Choosing moments to bound the energy of a C₁₂H₁₂ hydrocarbon with one square in the Hubbard model

The molecule is C₁₂H₁₂, with the SMILES C=CC=C1C(=C)C=C1C(=C)C=C. Its 12 carbons, numbered in that order, have one π orbital each, and the 12 bonds are 1–2–3–4–5–6, 7–8–9–10, 11–12, 4–8, 5–7 and 9–11. The Hamiltonian is H = −Σ tᵢⱼhᵢⱼ + U Σ nᵢ↑nᵢ↓, where hᵢⱼ = Σσ (c†ᵢσ cⱼσ + h.c.) hops along a bond. The hopping tᵢⱼ is 0.9 on 2–3, 4–5, 4–8, 5–7, 8–9 and 9–11, and 1.1 on the other bonds, with U = 2.

E₀ is the lowest energy of this finite lattice model with 12 π electrons. Which of 10 families of constraints raise a lower bound on it most cheaply?

Bounds are rounded outwards (lower ones down, upper ones up). Unless stated otherwise, gaps and percentages come from the printed numbers.

The Hückel levels are ±2.350, ±1.722, ±1.451, ±0.919, ±0.656 and ±0.500, so 12 free electrons close a shell below a gap of 1.000, at a total of −15.20. With the interaction, the best determinant found, which breaks spin symmetry with |n↑ − n↓| up to 0.40, gives E₀ ≤ −9.2210, and a Lanczos vector of spin 0 over 853,776 determinants gives E₀ ≤ −10.2387. Their difference, 1.0177, serves as the correlation energy.

A ground state makes the matrix ⟨A†B⟩ positive semidefinite for A, B in any list of operators, and has ⟨A†(Σnᵢ − 12)⟩ = 0, so the least ⟨H⟩ under these conditions is a lower bound. The first list has 1, cᵢσ, nᵢ, nᵢ↑nᵢ↓, cᵢ↑cᵢ↓, the spins Sᵢ and their adjoints. Averaging over spin rotations and particle–hole conjugation leaves 312 unknown moments, and the bound is −15.1976, which up to rounding is no better than dropping the interaction. No state has the optimal moments found. They make atom 2 empty, single and double with probabilities p₀ = 0.000, p₁ = 1.000 and p₂ = 0.000, for which Cauchy–Schwarz limits √(⟨h₁₂⟩² + ⟨h₂₃⟩²) to √(8p₁)(√p₀ + √p₂) = 0.00, yet they have √(1.824² + 0.811²) = 2.00.

At atom 4 the equations of motion are
  [c₄↑, H] = −1.1c₃↑ − 0.9c₅↑ − 0.9c₈↑ + 2n₄↓c₄↑,
  [n₄↓c₄↑, H] = 2n₄↓c₄↑ − 1.1(n₄↓c₃↑ − S⁻₄c₃↓ + c†₃↓c₄↑c₄↓) − 0.9(n₄↓c₅↑ − S⁻₄c₅↓ + c†₅↓c₄↑c₄↓) − 0.9(n₄↓c₈↑ − S⁻₄c₈↓ + c†₈↓c₄↑c₄↓).
They suggest some of these 10 candidates, each taken together with adjoints, spin-rotated images and i ↔ j:
- Hubbard operators: nᵢ↓cᵢ↑ on the 12 atoms
- bond hops: c†ᵢσ cⱼσ′ on the 12 bonds
- spin-dressed electrons: Sᶻᵢcⱼ↑ + S⁻ᵢcⱼ↓ on the 12 bonds
- charge-dressed electrons: nᵢcⱼ↑ on the 12 bonds
- pair-dressed holes: c†ⱼ↓cᵢ↑cᵢ↓ on the 12 bonds
- spin twists: Sᵢ×Sⱼ on the 12 bonds
- assisted hops: Σσ (nᵢ,−σ − ½)c†ᵢσ cⱼσ on the 12 bonds
- distant spin dressings: Sᶻᵢcₖ↑ + S⁻ᵢcₖ↓ on the 14 pairs i, k two bonds apart
- distant hops: c†ᵢσ cₖσ′ on the 14 pairs i, k two bonds apart
- two-site density matrices: ρ ⪰ 0 on the 12 bonds

Each round tries every candidate left. The table gives the share of the remaining gap that it closes, and in brackets the moments that it adds. Of those that close at least 2% and a third of the round's largest share, the best per added moment is kept. A row ends when its family is kept. We stop after six rounds. Figures for sets whose bounds aren't printed use unrounded values.

candidate | round 1 | round 2 | round 3 | round 4 | round 5 | round 6
Hubbard operators | 92% (96) | 86% (84)
bond hops | 83% (366) | 69% (366) | 8% (366) | 19% (350) | 5% (318)
spin-dressed electrons | 0% (248) | 55% (236) | 61% (356)
charge-dressed electrons | 67% (248) | 39% (236) | 24% (356) | 21% (556) | 12% (766) | 13% (750)
pair-dressed holes | 62% (220) | 28% (220) | 15% (340) | 22% (572) | 11% (782) | 16% (750)
spin twists | 0% (66) | 11% (66) | 0% (66) | 12% (66) | 3% (66) | 1% (162)
assisted hops | 53% (748) | 27% (736) | 0% (736) | 0% (736) | 0% (736) | 5% (704)
distant spin dressings | 0% (311) | 9% (311) | 40% (451) | 55% (723)
distant hops | 0% (621) | 4% (621) | 0% (593) | 6% (546) | 0.1% (495) | 4% (441)
two-site density matrices | 47% (12)

round | added | moments | largest block | seconds for the kept set | E₀ ≥ | gap/correlation energy
1 | two-site density matrices | 324 | 13 | 0.3 | −12.8633 | 258%
2 | Hubbard operators | 408 | 24 | 0.6 | −10.6186 | 37%
3 | spin-dressed electrons | 764 | 48 | 0.7 | −10.3868 | 15%
4 | distant spin dressings | 1487 | 76 | 2.4 | −10.3047 | 6.5%
5 | bond hops | 1805 | 76 | 3.7 | −10.3017 | 6.2%
6 | pair-dressed holes | 2555 | 100 | 12 | −10.2919 | 5.2%

The spin-dressed electrons work together with the two-site density matrices: they raise the bound by under 0.001 in round 1, but by 1.441 in round 2. Once the Hubbard operators are in, the gain from bond hops falls from 1.803 to 0.030. Leaving one family out of the final set multiplies its gap by 1.04 (two-site density matrices), 5.1 (Hubbard operators), 3.1 (spin-dressed electrons), 1.73 (distant spin dressings), 1.10 (bond hops) and 1.18 (pair-dressed holes).

Here are some uncertified moments of the optima found, beside the trial state's. Spin correlations are left out where the energy needn't fix them yet.

moment | round 1 | round 2 | round 6 | trial state
⟨n₁↑n₁↓⟩ | 0.088 | 0.126 | 0.148 | 0.150
⟨n₂↑n₂↓⟩ | 0.088 | 0.158 | 0.165 | 0.167
⟨n₃↑n₃↓⟩ | 0.061 | 0.143 | 0.165 | 0.170
⟨n₄↑n₄↓⟩ | 0.061 | 0.147 | 0.172 | 0.176
⟨n₅↑n₅↓⟩ | 0.084 | 0.161 | 0.173 | 0.175
⟨n₆↑n₆↓⟩ | 0.084 | 0.123 | 0.147 | 0.151
⟨n₇↑n₇↓⟩ | 0.040 | 0.124 | 0.156 | 0.166
⟨h₁₂⟩ | 1.520 | 1.622 | 1.681 | 1.699
⟨h₂₃⟩ | 1.280 | 0.865 | 0.752 | 0.729
⟨h₃₄⟩ | 1.311 | 1.440 | 1.551 | 1.573
⟨h₄₅⟩ | 0.751 | 0.613 | 0.569 | 0.547
⟨h₄₈⟩ | 0.884 | 0.683 | 0.633 | 0.611
⟨h₅₆⟩ | 1.493 | 1.569 | 1.633 | 1.656
⟨h₅₇⟩ | 1.044 | 0.729 | 0.659 | 0.638
⟨S₁·S₂⟩ | – | – | −0.450 | −0.455
⟨S₂·S₃⟩ | – | – | −0.099 | −0.085
⟨S₃·S₄⟩ | – | – | −0.376 | −0.380
⟨S₄·S₅⟩ | – | – | −0.050 | −0.043
⟨S₄·S₈⟩ | – | – | −0.070 | −0.060
⟨S₅·S₆⟩ | – | – | −0.423 | −0.429

With the multipliers checked in interval arithmetic, the families kept give −10.2919 ≤ E₀ ≤ −10.2387. For other values of U, here is the bracket with the first list and Hubbard operators, and the share of it that one more family closes.

U | 1 | 4 | 8 | 16
E₀ ≤ | −12.461 | −7.133 | −4.146 | −2.176
E₀ ≥ | −12.580 | −7.961 | −5.128 | −2.877
bond hops | 0% | 5% | 5% | 3%
spin-dressed electrons | 60% | 61% | 63% | 66%
charge-dressed electrons | 30% | 21% | 20% | 18%
pair-dressed holes | 15% | 9% | 5% | 2%
spin twists | 0% | 0% | 0% | 0%
assisted hops | 0% | 0% | 0% | 0%
distant spin dressings | 41% | 35% | 26% | 14%
distant hops | 0% | 0% | 0% | 0%
two-site density matrices | 0% | 0% | 0% | 0%